Exact dimer ground states of a spin-(½, ½, 3/2, 3/2) chain with two dimers per cell

Each cell n ∈ ℤ has spins aₙ, bₙ, cₙ and dₙ of lengths ½, ½, 3/2 and 3/2 (ħ = 1), in that order. With Tₙ = aₙ + bₙ and Uₙ = cₙ + dₙ,

H = D + λV, D = Σₙ [0.5 Tₙ² + 0.5 Uₙ²], V = Σₙ [dₙ·Tₙ + 2 aₙ·Uₙ + bₙ₊₁·Uₙ − cₙ₊₁·Uₙ].

Singlets on these dimers have energy 0. Bracket the range −λ₋ ≤ λ ≤ λ₊ in which no state is lower.

Bounds are rounded outwards (lower ones down, upper ones up), but values after ≈ are rounded to the nearest. Percentages come from the printed bounds.

If C is a spin, or a sum of spins, outside a dimer of total spin T, and has length at most ℓ, then −r T²/2 ≤ C·T ≤ ℓ T²/2, with r = 1 for ℓ = ½ and ℓ + 1 otherwise, the triplet being the worst case. H ≥ 0 as long as each dimer's term in D pays for its terms in λV.

For λ > 0, the terms of V, grouped by dimer, obey dₙ·Tₙ ≥ −(5/2) Tₙ²/2 and (aₙ + bₙ₊₁)·Uₙ + aₙ·Uₙ − cₙ₊₁·Uₙ ≥ −(2 + 1 + 3/2) Uₙ²/2, so λ₊ ≥ 2/9.

Any state with ⟨λV⟩ < 0 wins once |λ| > ⟨D⟩/|⟨V⟩|. Trial states that gained little or nothing are left out. As a product state that repeats every cell, couple a₁ + c₁ (spin 2) with d₁ to total spin ½, pointing up, so that ⟨a₁·d₁⟩ = −9/8, ⟨c₁·d₁⟩ = −27/8, ⟨aᶻ₁⟩ = 1/4, ⟨cᶻ₁⟩ = 3/4 and ⟨dᶻ₁⟩ = −1/2; point b₁ down. Per cell this has ⟨D⟩ = 1 and ⟨V⟩ = −31/16, so λ₊ ≤ 16/31 ≈ 0.5161. The best state of a finite run, with singlets elsewhere, gives λ₊ ≤ 0.4975 on a₁…d₁ (total spin 1), 0.4759 on a₁…b₂ (1) and 0.3982 on a₁…d₂ (1). Matrix-product states of bond dimension χ give λ₊ ≤ 0.9963/2.5824 ≤ 0.3859 (χ = 8), 0.8764/2.3543 ≤ 0.3723 (χ = 16) and 0.8566/2.3102 ≤ 0.3708 (χ = 32). Sharing each term among its copies in a cluster, equally or optimally, gives these lower bounds on λ₊:

best cluster tried of each length | equal shares | optimized | short of 0.3708 by | time
c₁…d₂ | 0.329 | 0.336 | 9.4% | 0.07 s
b₁…d₂ | 0.329 | 0.336 | 9.4% | 0.1 s
a₁…d₂ | 0.297 | 0.343 | 7.5% | 0.6 s
a₁…a₃ | 0.297 | 0.343 | 7.5% | 3 s

So 0.343 ≤ λ₊ ≤ 0.3708. The lower bound comes from the row a₁…d₂, and the upper from the state with χ = 32, by separate certificates that are not printed.

For λ < 0, the terms of −V, grouped by dimer, obey −dₙ·Tₙ ≥ −(3/2) Tₙ²/2 and cₙ₊₁·Uₙ − (aₙ + bₙ₊₁)·Uₙ − aₙ·Uₙ ≥ −(5/2 + 1 + 1/2) Uₙ²/2, so λ₋ ≥ 1/4.

As a product state that repeats every two cells, couple d₂ + c₄ (spin 3) with c₃ to total spin 3/2, pointing down, so that, for example, ⟨d₂·c₃⟩ = −3, ⟨dᶻ₂⟩ = −6/5 and ⟨cᶻ₃⟩ = 9/10; point a₁, d₁, b₂ up and b₁, a₂ down. Per cell this has ⟨D⟩ = 1129/200 and ⟨V⟩ = 201/25, so λ₋ ≤ 1129/1608 ≈ 0.7021. Finite runs give λ₋ ≤ 0.5975 on c₁…d₂ (total spin 1) and 0.4943 on a₁…d₂ (1). Matrix-product states give λ₋ ≤ 2.7106/5.5235 ≤ 0.4908 (χ = 4), 1.5148/3.4153 ≤ 0.4436 (χ = 8), 0.8102/1.9762 ≤ 0.41 (χ = 16) and 0.8294/2.0427 ≤ 0.4061 (χ = 32). Clusters give these lower bounds on λ₋:

best cluster tried of each length | equal shares | optimized | short of 0.4061 by | time
c₁…d₂ | 0.3179 | 0.334 | 18% | 0.06 s
b₁…d₂ | 0.3179 | 0.334 | 18% | 0.1 s
a₁…d₂ | 0.306 | 0.3399 | 16% | 0.6 s
a₁…a₃ | 0.306 | 0.3399 | 16% | 3 s

So 0.3399 ≤ λ₋ ≤ 0.4061. The lower bound comes from the row a₁…d₂, and the upper from the state with χ = 32, by separate certificates that are not printed.